Ising model on the pyrochlore lattice, with J₁, J₂, W and h

The infinite pyrochlore lattice has sites (0,0,0), (1,1,0), (1,0,1), (0,1,1), repeated with periods (2,2,0), (2,0,2) and (0,2,2), with metric R² = x² + y² + z². Each site has a spin σ = ±1, and H = Σ J σᵢσⱼ + Σ W σᵢσⱼσₖ − Σ h σᵢ, counting each pair once, with couplings labelled by symmetry class. W acts on every image of the equilateral triangle (0,0,0), (1,1,0), (1,0,1) (2 per site).

class | R² | example | pairs per site
1 | 2 | (0,0,0) to (1,1,0) | 3
2 | 6 | (0,0,0) to (2,−1,1) | 6

Bound the ground-state energy per site, E₀, for (J₁, J₂, W, h) = (3, −2, 1, 3), (3, 2, −1, 1), (6, −2, 1, 1), (4, 4, −1, 25) and (2, 1, 1, 7).

With spatial averages M = ⟨σ⟩, C = ⟨σᵢσⱼ⟩ and T = ⟨σᵢσⱼσₖ⟩, the energy per site is E = 3J₁C₁ + 6J₂C₂ + 2WT − hM. An inequality that holds in every state of a small cluster can be averaged over all the cluster's symmetry images. That makes it a linear constraint on these moments in any configuration, periodic or not. Below, a, b, c, … are the values on a cluster's sites, in order, and brackets give the classes of their pairs. Each step adds a constraint that the last optimum violates, and minimizes E again. The steps were picked from a wider search, with the final certificate known.

For (3, −2, 1, 3), E = −3M + 9C₁ − 12C₂ + 2T. Term by term, E ≥ −26 at the moments (M, C₁, C₂, T) = (1, −1, 1, −1).
On the pair a (0,0,0), b (1,1,0) [in class 1], L₁ = ⟨(1−a)(1−b)⟩ = 1 − 2M + C₁ ≥ 0. It was −2 at the last optimum; now linear programming gives E ≥ −23 at (0, −1, 1, −1).
On the triangle a (0,0,0), b (1,1,0), c (2,−1,1) [ab in class 1; ac, bc in 2], ⟨(a+b−c)²⟩ = 3 + 2C₁ − 4C₂ ≥ 1, as the sum is odd, so L₂ = 1 + C₁ − 2C₂ ≥ 0. It was −2; now E ≥ −11 at (0, −1, 0, −1).
On (0,0,0), (1,1,0), (1,0,1) [all pairs in class 1], (a+b+c)² ≥ 1 gives L₃ = 1 + 3C₁ ≥ 0. It was −2; now E ≥ −10 at (1/3, −1/3, 1/3, −1).
On the regular tetrahedron a (0,0,0), b (1,1,0), c (1,0,1), d (0,1,1) [all pairs in class 1], ⟨(a+b+c+d−1)²⟩ = 5 − 8M + 12C₁ ≥ 1, so L₄ = 1 − 2M + 3C₁ ≥ 0. It was −2/3; now E ≥ −19/2 at (1/2, 0, 1/2, −1).
On (0,0,0), (1,1,0), (1,0,1), add these lines, whose means follow the arrows:
  −(a + b + c) → −3M
  −(ab + ac + bc) → −3C₁
  3abc → 3T
Over 2³ states the least sum is −3, so L₅ = 1 − M − C₁ + T ≥ 0. It was −1/2; now E ≥ −46/5 at (1/5, −1/5, 2/5, −1).
On the regular tetrahedron a (0,0,0), b (1,1,0), c (1,0,1), d (0,1,1), add:
  a + b + c + d → 4M
  2(ab + ac + ad + bc + bd + cd) → 12C₁
  3(abc + abd + acd + bcd) → 12T
Over 2⁴ states the least sum is −4, so L₆ = 1 + M + 3C₁ + 3T ≥ 0. It was −12/5; now E ≥ −17/2 at (1/2, 0, 1/2, −1/2).
The certificate is E + 17/2 = 6L₂ + (13/12)L₄ + (9/8)L₅ + (7/24)L₆, in which no term is negative. From above, a search of periodic cells suggests σ = −1 only at (0,0,0), (3,2,1), (1,3,2), (2,1,3), with periods (4,0,0), (0,4,0), (0,0,4) (16-site cell). Per cell 24 of 48 and 24 of 96 pairs are antiparallel, which matches the optimum, so E₀ = −17/2.
Relative to the ordering energy (a uniformly random configuration’s energy minus this one’s), 17/2, the gap went 206%, 171%, 29%, 18%, 12%, 8.2%, 0, and dropping one constraint reopens it to 76% (L₂), 4.2% (L₅) or 8.2% (L₆). Dropping just L₄ costs nothing. For general couplings the multipliers are −3J₂ on L₂, (6J₁ + 6J₂ − 2W + 3h)/12 on L₄, (6W + 3h − 6J₁ − 6J₂)/8 on L₅ and (6J₁ + 6J₂ + 10W − 3h)/24 on L₆. Varying W alone, the proof holds for 3/10 ≤ W ≤ 15/2. Above 15/2 the structure is beaten by σ = −1 everywhere, with moments (−1, 1, 1, −1).

For (3, 2, −1, 1), E = −M + 9C₁ + 12C₂ − 2T. With L₁ to L₆, E ≥ −17 at (0, −1/3, −1, 1).
On (2,2,0), (1,0,1), (3,1,2) [all pairs in class 2], (a+b+c)² ≥ 1 gives L₇ = 1 + 3C₂ ≥ 0. It was −2; now E ≥ −9 at (0, −1/3, −1/3, 1).
On (0,0,0), (1,1,0), (1,0,1) [all pairs in class 1; abc in T], L₈ = ⟨(1−a)(1−b)(1−c)⟩ = 1 − 3M + 3C₁ − T ≥ 0. It was −1; now E ≥ −26/3 at (−1/3, −1/3, −1/3, 1).
On the tetrahedron a (−1,−1,0), b (0,0,0), c (1,0,1), d (0,1,1) [ab, bc, bd, cd in 1; ac, ad in 2], ⟨(a+b+c+d+1)²⟩ = 5 + 8M + 8C₁ + 4C₂ ≥ 1, so L₉ = 1 + 2M + 2C₁ + C₂ ≥ 0. It was −2/3; now E ≥ −22/3 at (−1/6, −1/6, −1/3, 1).
On the sites of L₆, add:
  −(a + b + c + d) → −4M
  2(ab + ac + ad + bc + bd + cd) → 12C₁
  −3(abc + abd + acd + bcd) → −12T
Over 2⁴ states the least sum is −4, so L₁₀ = 1 − M + 3C₁ − 3T ≥ 0. It was −7/3; now E ≥ −7 at (0, −1/3, −1/3, 0).
The certificate is E + 7 = (47/14)L₇ + (11/7)L₈ + (27/14)L₉ + (1/7)L₁₀. Take σ = −1 only where x ≡ 0 mod 2 (4-site cell). Per cell 8 of 12 and 16 of 24 pairs are antiparallel, which matches the optimum, so E₀ = −7.
Relative to the ordering energy, 7, the gap went 143%, 29%, 24%, 4.8%, 0, and dropping one constraint reopens it to 96% (L₇) or 4.8% (L₁₀). Dropping just L₈ or L₉ costs nothing. For general couplings the multipliers are (28J₂ + h − 4J₁ − 2W)/14 on L₇, (9J₁ + 8W + 3h)/14 on L₈, (12J₁ + 6W − 3h)/14 on L₉ and (−3J₁ − 12W − h)/14 on L₁₀. Varying h alone, the proof holds for −19/3 ≤ h ≤ 3.

For (6, −2, 1, 1), E = −M + 18C₁ − 12C₂ + 2T. With L₁ to L₁₀, E ≥ −10 at (0, −1/3, 1/3, 0).
The certificate is E + 10 = 6L₂ + (5/2)L₃ + (5/6)L₄ + (2/3)L₆. Take σ = −1 only where 2x + y ≡ 0, 1 mod 4 (8-site cell). Per cell 16 of 24 and 16 of 48 pairs are antiparallel, which matches the optimum, so E₀ = −10.
Relative to the ordering energy, 10, dropping one constraint reopens the gap to 80% (L₂) or 20% (L₆). Dropping just L₃ or L₄ costs nothing. The simpler choice of σ = −1 only where x ≡ 0 mod 2 (4-site cell) has moments (0, −1/3, −1/3, 0), so the certificate's nonzero term is L₂ = 4/3, and it lies 6·(4/3) = 8 above the lower bound.

For (4, 4, −1, 25), E = −25M + 12C₁ + 24C₂ − 2T. With L₁ to L₁₀, E ≥ −23 at (1, 1, −1/3, 1).
On (0,0,0), (2,−1,1) [in class 2], L₁₁ = ⟨(1−a)(1−b)⟩ = 1 − 2M + C₂ ≥ 0. It was −4/3; now E ≥ −17 at (1/3, −1/9, −1/3, −1/3).
On the sites of L₉, ⟨(a+b+c+d−1)²⟩ = 5 − 8M + 8C₁ + 4C₂ ≥ 1, so L₁₂ = 1 − 2M + 2C₁ + C₂ ≥ 0. It was −2/9; now E ≥ −49/3 at (1/3, 0, −1/3, 0).
On a (1,1,0), b (2,2,0), c (1,0,1), d (0,1,1), e (3,2,1), f (2,0,2), add:
  −2(a + c) − 3(b + d + f) → −13M
  ab + ad + cd + cf − be → 3C₁
  2(af + bc + bd + df) + ae + ef → 10C₂
  bf − ce → 0, in a further class 3, with R² = 8
  acd → T
Over 2⁶ states the least sum is −7, so L₁₃ = 7 − 13M + 3C₁ + 10C₂ + T ≥ 0. It was −2/3; now E ≥ −47/3 at (1/3, 1/9, −1/3, 1/3).
The certificate is E + 47/3 = (25/6)L₇ + 3L₈ + (3/2)L₁₁ + L₁₃. Take σ = −1 only where z ≡ 0 mod 3 (12-site cell). Per cell 16 of 36 and 48 of 72 pairs are antiparallel, which matches the optimum, so E₀ = −47/3.
Relative to the ordering energy, 47/3, the gap went 47%, 8.5%, 4.3%, 0, and dropping one constraint reopens it to 24% (L₇), 2.7% (L₈) or 4.3% (L₁₃). Dropping just L₁₁ costs nothing. As C₁ = 1/9 − (1/9)L₇ + (1/6)L₈ − (4/3)L₁₁ + (1/6)L₁₃, any configuration within ε of E₀ has 1/9 − (8/9)ε ≤ C₁ ≤ 1/9 + (1/6)ε.

For (2, 1, 1, 7), E = −7M + 6C₁ + 6C₂ + 2T. With L₁ to L₁₃, E ≥ −248/51 at (4/17, −5/51, −1/3, −16/51).
On the tetrahedron a (−1,−1,0), b (0,0,0), c (1,0,1), d (0,1,1), add:
  −(b + c + d) − 2a → −5M
  2ab + bc + bd + cd → 5C₁
  2(ac + ad) → 4C₂
  bcd → T
Over 2⁴ states the least sum is −3, so L₁₄ = 3 − 5M + 5C₁ + 4C₂ + T ≥ 0. It was −16/51; now E ≥ −55/12 at (1/4, 0, −1/3, −5/12).
On a (3,0,−1), b (2,1,−1), c (0,0,0), d (1,1,0), e (2,2,0), f (2,−1,1), g (1,0,1), add:
  −2(a + d + f) − 3(b + c + e + g) → −18M
  bd + be + cd + cg + de + dg → 6C₁
  2(ad + ae + af + bc + bg + cf + df + eg) → 16C₂
  bde + cdg → 2T
Over 2⁷ states the least sum is −10, so L₁₅ = 5 − 9M + 3C₁ + 8C₂ + T ≥ 0. It was −1/3; now E ≥ −9/2 at (1/2, 0, 0, −1/2).
The certificate is E + 9/2 = (1/12)L₄ + (7/24)L₆ + (3/4)L₁₄ + (3/8)L₁₅. Take σ = −1 only where x + y − z ≡ 2 mod 4 (4-site cell). Per cell 6 of 12 and 12 of 24 pairs are antiparallel, which matches the optimum, so E₀ = −9/2.
Relative to the ordering energy, 9/2, the gap went 8.1%, 1.9%, 0, and dropping one constraint reopens it to 8.1% (L₆), 3.7% (L₁₄) or 1.9% (L₁₅). Dropping just L₄ costs nothing. As M = 1/2 − (3/4)L₄ − (1/8)L₆ + (3/4)L₁₄ − (3/8)L₁₅, any configuration within ε of E₀ has 1/2 − 9ε ≤ M ≤ 1/2 + ε.

The searches whose results were kept took 0.8 s.